Relaxation rate of a facilitated spin chain with additive rates

In equilibrium the sites of an infinite chain independently hold 0 or 1, with probabilities 2/3 and 1/3. Site i is redrawn at a rate equal to the number of the sets {i + 2}, {i − 1, i + 1} and {i + 1, i + 3} that hold only 1's. Bound the generator's gap Δ.

All bounds are rounded outwards (lower ones down, upper ones up). The percentage width comes from the printed bounds.

Minus the generator is H = Σhᵢ, where hᵢ = g(1 − average over site i), and the rate g depends on the context, which is written with a dot for that site. A site with 111 on its right is always mobile, so that string can spread to free any site, and only constants are invariant.

On 2 free sites (in parentheses) between fixed ones, the slowest blocks of H are
0(00,01,10,11)010 (and 2 more with this spectrum): [[1,−1,0,0], [−2,3,0,−1], [0,0,1,−1], [0,−2,−2,4]]/3, characteristic polynomial x(x − 1)(3x² − 6x + 1), eigenvalues 0, (3 − √6)/3, 1, (3 + √6)/3
0(00,01,10,11)101: [[2,−1,−1,0], [−2,3,0,−1], [−2,0,4,−2], [0,−2,−4,6]]/3, characteristic polynomial x(x − 1)(3x² − 12x + 10), eigenvalues 0, 1, (6 − √6)/3, (6 + √6)/3
1(00,01,10,11)010 (and 1 more with this spectrum): [[1,−1,0,0], [−2,4,0,−2], [0,0,1,−1], [0,−4,−2,6]]/3, characteristic polynomial x(x − 1)(3x² − 9x + 2), eigenvalues 0, (9 − √57)/6, 1, (9 + √57)/6
1(00,01,10,11)100: [[1,0,−1,0], [0,2,0,−2], [−2,0,3,−1], [0,−4,−2,6]]/3, characteristic polynomial x(9x³ − 36x² + 35x − 6), eigenvalues 0, 0.217, 1.18, 2.61
1(01,11)000 (and 1 more with this spectrum): [[1,−1], [−2,2]]/3, eigenvalues 0, 1

On 3 free sites, the slowest blocks of H are
0(000,001,010,011,100,101,110,111)010 (and 1 more with this spectrum): [[1,−1,0,0,0,0,0,0], [−2,4,0,−1,0,−1,0,0], [0,0,1,−1,0,0,0,0], [0,−2,−2,5,0,0,0,−1], [0,0,0,0,1,−1,0,0], [0,−2,0,0,−2,6,0,−2], [0,0,0,0,0,0,1,−1], [0,0,0,−2,0,−4,−2,8]]/3, characteristic polynomial x(x − 1)(3x² − 6x + 1)(27x⁴ − 162x³ + 261x² − 96x + 10), eigenvalues 0, (3 − √6)/3, 0.199, 0.264, 1, …
0(001,011,101,111)000 (and 1 more with this spectrum): [[1,0,−1,0], [0,1,0,−1], [−2,0,3,−1], [0,−2,−2,4]]/3, characteristic polynomial x(x − 1)(3x² − 6x + 1), eigenvalues 0, (3 − √6)/3, 1, (3 + √6)/3

Upper bounds. A test function Σₓe^(ikx)uₓ gives Δ ≤ f/S, its Dirichlet form over its variance, per site. Below, [w] is 1 where the string w occurs and 0 elsewhere. For u = [000000] at k = 0, f sums probability × rate × |change|² over one direction of each move that contributes: 00000(1→0)01 64/6561 × 2/3 × 4; 00000(1→0)101 64/19683 × 2/3 × 1; 00000(1→0)110 64/19683 × 2/3 × 1; 00000(1→0)111 32/19683 × 4/3 × 1; 10000(1→0)01 32/6561 × 2/3 × 1. S is the Fourier sum of the covariances at all distances, and both come from unrounded values. The best few distinct bounds from each length of string, with k the best multiple of π/2 or π/3 for each u:
u | mean | covariance at distance 0, 1, … | k | S | f | Δ ≤
[0] | 2/3 | 2/9 | 0 | 2/9 | 10/81 | 5/9
[00] | 4/9 | 20/81, 8/81 | 0 | 4/9 | 44/243 | 11/27
[10] | 2/9 | 14/81, −4/81 | π | 22/81 | 34/243 | 17/33
[000] | 8/27 | 152/729, 80/729, 32/729 | 0 | 376/729 | 88/729 | 11/47
[100] | 4/27 | 92/729, −16/729, −16/729 | π/2 | 124/729 | 28/729 | 7/31
[0000] | 16/81 | 1040/6561, 608/6561, 320/6561, 128/6561 | 0 | 3152/6561 | 176/2187 | 33/197
[00000] | 32/243 | 0.114, 0.0704, 0.0412, 0.0217, … | 0 | 7840/19683 | 352/6561 | 33/245
[000000] | 64/729 | 0.0801, 0.0508, 0.0313, 0.0183, … | 0 | 0.308 | 704/19683 | 0.117
Optimizing u on 2, 3, 7, 9 sites (2, 4, 64, 256 parameters, 0.2 s) gives Δ ≤ 0.406, 0.187, 0.0851, 0.0694 at k = 0.

Lower bounds. Let εₘ be the least nonzero level of m consecutive terms with the worst fixed boundary. Terms more than 3 apart commute, so their products are ≥ 0, and ‖h‖ ≤ 3. Squaring the block and adding its translates, as Knabe did, then gives Δ ≥ (mεₘ − 3² × 3)/(m − 3), which no length below makes positive. More flexibly, a semidefinite program makes Σᵢⱼhᵢhⱼ/(m − |i − j|) − γΣhᵢ/m + Y⊗1 − 1⊗Y ≥ 0 on the block, where Y acts on the excited states of m − 1 terms, within each class of strings that they connect. Over all translates Y cancels and only distant products are missing, so H² ≥ γH and Δ ≥ γ.
m | largest matrix | εₘ ≥ | that boundary | unknowns in Y | γ | seconds
4 | 16 | 0.1084 | 0…010 | 362 | fails (≈ −0.27) | 0.08
5 | 32 | 0.0976 | 0…010 | 1578 | fails (≈ −0.048) | 1
6 | 64 | 0.0828 | 0…010 | 6570 | 0.00120 | 37
7 | 128 | 0.0748 | 0…010 | – | not run | 0.1
8 | 256 | 0.0677 | 0…010 | – | not run | 0.6

What mattered at m = 6. Each version of that inequality is limited by a worst block state (uncertified), whose products at distance 0, 1, … add up to about the best γ, in units of its energy. With Y = 0 it has 32, 1, 13, 53, 1, ≈0% of its energy on successive terms (averaged over degenerate states), whereas Y forces equal shares.
version | % of its energy in the leading contexts | products by distance | γ
Y = 0 | 0·010: 53, 0·101: 23, 0·110: 5, 0·111: 5, the rest: 14 | 1.106, −0.239, −0.251, −1.007, 0.034, ≈0 | none
no products beyond distance 3 | 0·010: 42, 0·011: 21, 0·101: 15, 0·111: 6, the rest: 16 | 1.084, −0.336, −0.949, 0.043 | none
full | 0·010: 47, 0·011: 22, 0·101: 16, 0·111: 6, the rest: 9 | 1.0763, −0.3295, −0.8486, 0.0409, 0.0494, 0.0127 | 0.00120

So 0.00120 ≤ Δ ≤ 0.0694, a width of 98% of the upper bound.